Bounding H² instead of H: a compass model in a field on a triangle

Each site has a spin ½ with Pauli matrices X, Y, Z, and a string is a product of these. Enclose the lowest eigenvalue E₀ of
  (a) H = X₁X₂ + Z₁Z₃ + Y₂Y₃ − 2Y₁ − 2Y₂ − 2Y₃
  (b) H = −3Z₁Z₂ − 3Y₁Y₃ − 3X₂X₃ − 2Y₁ − 2Y₂ − 2Y₃
  (c) H = 4Y₁Y₂ + 3Z₁Z₃ + 3X₂X₃ − Y₁ − Y₂ − 2Y₃

Bounds are rounded outwards (lower ones down, upper ones up). Percentages come from the rounded numbers as printed.

(a) A sum Σ aP of mutually anticommuting strings squares to Σ a², so it is at least −√(Σ a²). Splitting the terms into such groups,
  −2Y₁ + X₁X₂ + Z₁Z₃ ≥ −√(4 + 1 + 1) = −√6
  −2Y₂ − 2Y₃ + Y₂Y₃ ≥ −5 (term by term)
and E₀ ≥ −5 − √6 ≥ −7.4495.

In H², only commuting pairs leave cross terms:
  2(X₁X₂)(−2Y₃) = −4X₁X₂Y₃
  2(Z₁Z₃)(−2Y₂) = −4Z₁Y₂Z₃
  2(Y₂Y₃)(−2Y₁) = −4Y₁Y₂Y₃
  2(Y₂Y₃)(−2Y₂) = −4Y₃
  2(Y₂Y₃)(−2Y₃) = −4Y₂
  2(−2Y₁)(−2Y₂) = 8Y₁Y₂
  2(−2Y₁)(−2Y₃) = 8Y₁Y₃
  2(−2Y₂)(−2Y₃) = 8Y₂Y₃
So H² = 15 − 4X₁X₂Y₃ − 4Z₁Y₂Z₃ − 4Y₁Y₂Y₃ − 4Y₃ − 4Y₂ + 8Y₁Y₂ + 8Y₁Y₃ + 8Y₂Y₃. Shifting H cancels Y₂Y₃: (H − 4)² = 31 − 4X₁X₂Y₃ − 8X₁X₂ − 4Z₁Y₂Z₃ − 8Z₁Z₃ − 4Y₁Y₂Y₃ + 12Y₃ + 12Y₂ + 8Y₁Y₂ + 8Y₁Y₃ + 16Y₁.

Grouping again,
  16Y₁ − 8X₁X₂ − 8Z₁Z₃ ≤ √(256 + 64 + 64) = 8√6
  12Y₂ − 4X₁X₂Y₃ ≤ √(144 + 16) = 4√10
  −4Z₁Y₂Z₃ + 12Y₃ ≤ √(16 + 144) = 4√10
  8Y₁Y₂ + 8Y₁Y₃ − 4Y₁Y₂Y₃ ≤ 20 (term by term)
Thus (H − 4)² ≤ 51 + 8√6 + 8√10 and E₀ ≥ −5.7926.

For an upper bound, take the state (unnormalized, with Z = 1 on ↑):
  3|↑↑↑⟩ + 4i|↑↑↓⟩ + 2i|↑↓↑⟩ − 3|↑↓↓⟩ + 3i|↓↑↑⟩ − 2|↓↑↓⟩ − 4|↓↓↑⟩ − 3i|↓↓↓⟩ on sites 1, 2 and 3, with ⟨Y₁⟩ = ⟨Y₂Y₃⟩ = 17/19, ⟨Y₂⟩ = ⟨Y₃⟩ = 18/19, ⟨X₁X₂⟩ = ⟨Z₁Z₃⟩ = −6/19
This gives ⟨H⟩ = −6/19 − 6/19 + 17/19 − 2·(17/19) − 2·(18/19) − 2·(18/19) = −101/19 ≤ −5.3157.

Hence −5.7926 ≤ E₀ ≤ −5.3157, a gap of 9.0% of the trial energy's depth below the spectrum's mean (at 0). Numerically (uncertified) E₀ ≈ −5.3166, so the lower bound has over 99% of the slack.

(b) Grouping the terms,
  −3Z₁Z₂ − 3X₂X₃ − 3Y₁Y₃ ≥ −√(9 + 9 + 9) = −3√3
  −2Y₁ − 2Y₂ − 2Y₃ ≥ −6 (term by term)
and E₀ ≥ −6 − 3√3 ≥ −11.1962.

The cross terms are
  2(−3Z₁Z₂)(−2Y₃) = 12Z₁Z₂Y₃
  2(−3Y₁Y₃)(−2Y₁) = 12Y₃
  2(−3Y₁Y₃)(−2Y₂) = 12Y₁Y₂Y₃
  2(−3Y₁Y₃)(−2Y₃) = 12Y₁
  2(−3X₂X₃)(−2Y₁) = 12Y₁X₂X₃
  2(−2Y₁)(−2Y₂) = 8Y₁Y₂
  2(−2Y₁)(−2Y₃) = 8Y₁Y₃
  2(−2Y₂)(−2Y₃) = 8Y₂Y₃
So H² = 39 + 12Z₁Z₂Y₃ + 12Y₃ + 12Y₁Y₂Y₃ + 12Y₁ + 12Y₁X₂X₃ + 8Y₁Y₂ + 8Y₁Y₃ + 8Y₂Y₃.

Grouping again,
  12Y₁ + 12Z₁Z₂Y₃ ≤ √(144 + 144) = 12√2
  12Y₁X₂X₃ + 12Y₃ ≤ √(144 + 144) = 12√2
  8Y₁Y₂ + 8Y₁Y₃ + 8Y₂Y₃ + 12Y₁Y₂Y₃ ≤ 36 (term by term)
Thus H² ≤ 75 + 24√2 and E₀ ≥ −10.4375.

For an upper bound, take the state:
  −5i|↑↑↑⟩ + 7|↑↑↓⟩ + 5|↑↓↑⟩ + 3i|↑↓↓⟩ + 3|↓↑↑⟩ + 5i|↓↑↓⟩ + 7i|↓↓↑⟩ − 5|↓↓↓⟩ on sites 1, 2 and 3, with ⟨Y₁⟩ = ⟨Y₃⟩ = 25/27, ⟨Y₂⟩ = ⟨Y₁Y₃⟩ = 23/27, ⟨Z₁Z₂⟩ = ⟨X₂X₃⟩ = 10/27
This gives ⟨H⟩ = −3·(10/27) − 3·(23/27) − 3·(10/27) − 2·(25/27) − 2·(23/27) − 2·(25/27) = −275/27 ≤ −10.1851.

Hence −10.4375 ≤ E₀ ≤ −10.1851, a gap of 2.5% of the trial energy's depth below the spectrum's mean (at 0). Numerically E₀ ≈ −10.1854, so the lower bound has over 99% of the slack.

(c) Grouping the terms,
  4Y₁Y₂ + 3X₂X₃ + 3Z₁Z₃ ≥ −√(16 + 9 + 9) = −√34
  −Y₁ − Y₂ − 2Y₃ ≥ −4 (term by term)
and E₀ ≥ −4 − √34 ≥ −9.8310.

The cross terms are
  2(4Y₁Y₂)(−Y₁) = −8Y₂
  2(4Y₁Y₂)(−Y₂) = −8Y₁
  2(4Y₁Y₂)(−2Y₃) = −16Y₁Y₂Y₃
  2(3Z₁Z₃)(−Y₂) = −6Z₁Y₂Z₃
  2(3X₂X₃)(−Y₁) = −6Y₁X₂X₃
  2(−Y₁)(−Y₂) = 2Y₁Y₂
  2(−Y₁)(−2Y₃) = 4Y₁Y₃
  2(−Y₂)(−2Y₃) = 4Y₂Y₃
So H² = 40 − 8Y₂ − 8Y₁ − 16Y₁Y₂Y₃ − 6Z₁Y₂Z₃ − 6Y₁X₂X₃ + 2Y₁Y₂ + 4Y₁Y₃ + 4Y₂Y₃. Shifting H cancels Y₂ and Y₁: (H − 4)² = 56 − 16Y₁Y₂Y₃ − 30Y₁Y₂ − 6Z₁Y₂Z₃ − 24Z₁Z₃ − 6Y₁X₂X₃ − 24X₂X₃ + 4Y₁Y₃ + 4Y₂Y₃ + 16Y₃.

Grouping again,
  −30Y₁Y₂ − 24X₂X₃ − 24Z₁Z₃ ≤ √(900 + 576 + 576) = 6√57
  −6Y₁X₂X₃ − 6Z₁Y₂Z₃ + 16Y₃ ≤ √(36 + 36 + 256) = 2√82
  4Y₁Y₃ + 4Y₂Y₃ − 16Y₁Y₂Y₃ ≤ 24 (term by term)
Thus (H − 4)² ≤ 80 + 6√57 + 2√82 and E₀ ≥ −7.9754.

For an upper bound, take the state:
  3|↑↑↑⟩ + 5i|↑↑↓⟩ − i|↑↓↑⟩ − |↑↓↓⟩ − i|↓↑↑⟩ − |↓↑↓⟩ + 5|↓↓↑⟩ + 3i|↓↓↓⟩ on sites 1, 2 and 3, with ⟨Y₁⟩ = ⟨Y₂⟩ = 1/9, ⟨Y₃⟩ = 7/9, ⟨Y₁Y₂⟩ = −7/9, ⟨Z₁Z₃⟩ = ⟨X₂X₃⟩ = −4/9
This gives ⟨H⟩ = 4·(−7/9) + 3·(−4/9) + 3·(−4/9) − 1/9 − 1/9 − 2·(7/9) = −68/9 ≤ −7.5555.

Hence −7.9754 ≤ E₀ ≤ −7.5555, a gap of 5.6% of the trial energy's depth below the spectrum's mean (at 0). Numerically E₀ ≈ −7.5574, so the lower bound has over 99% of the slack.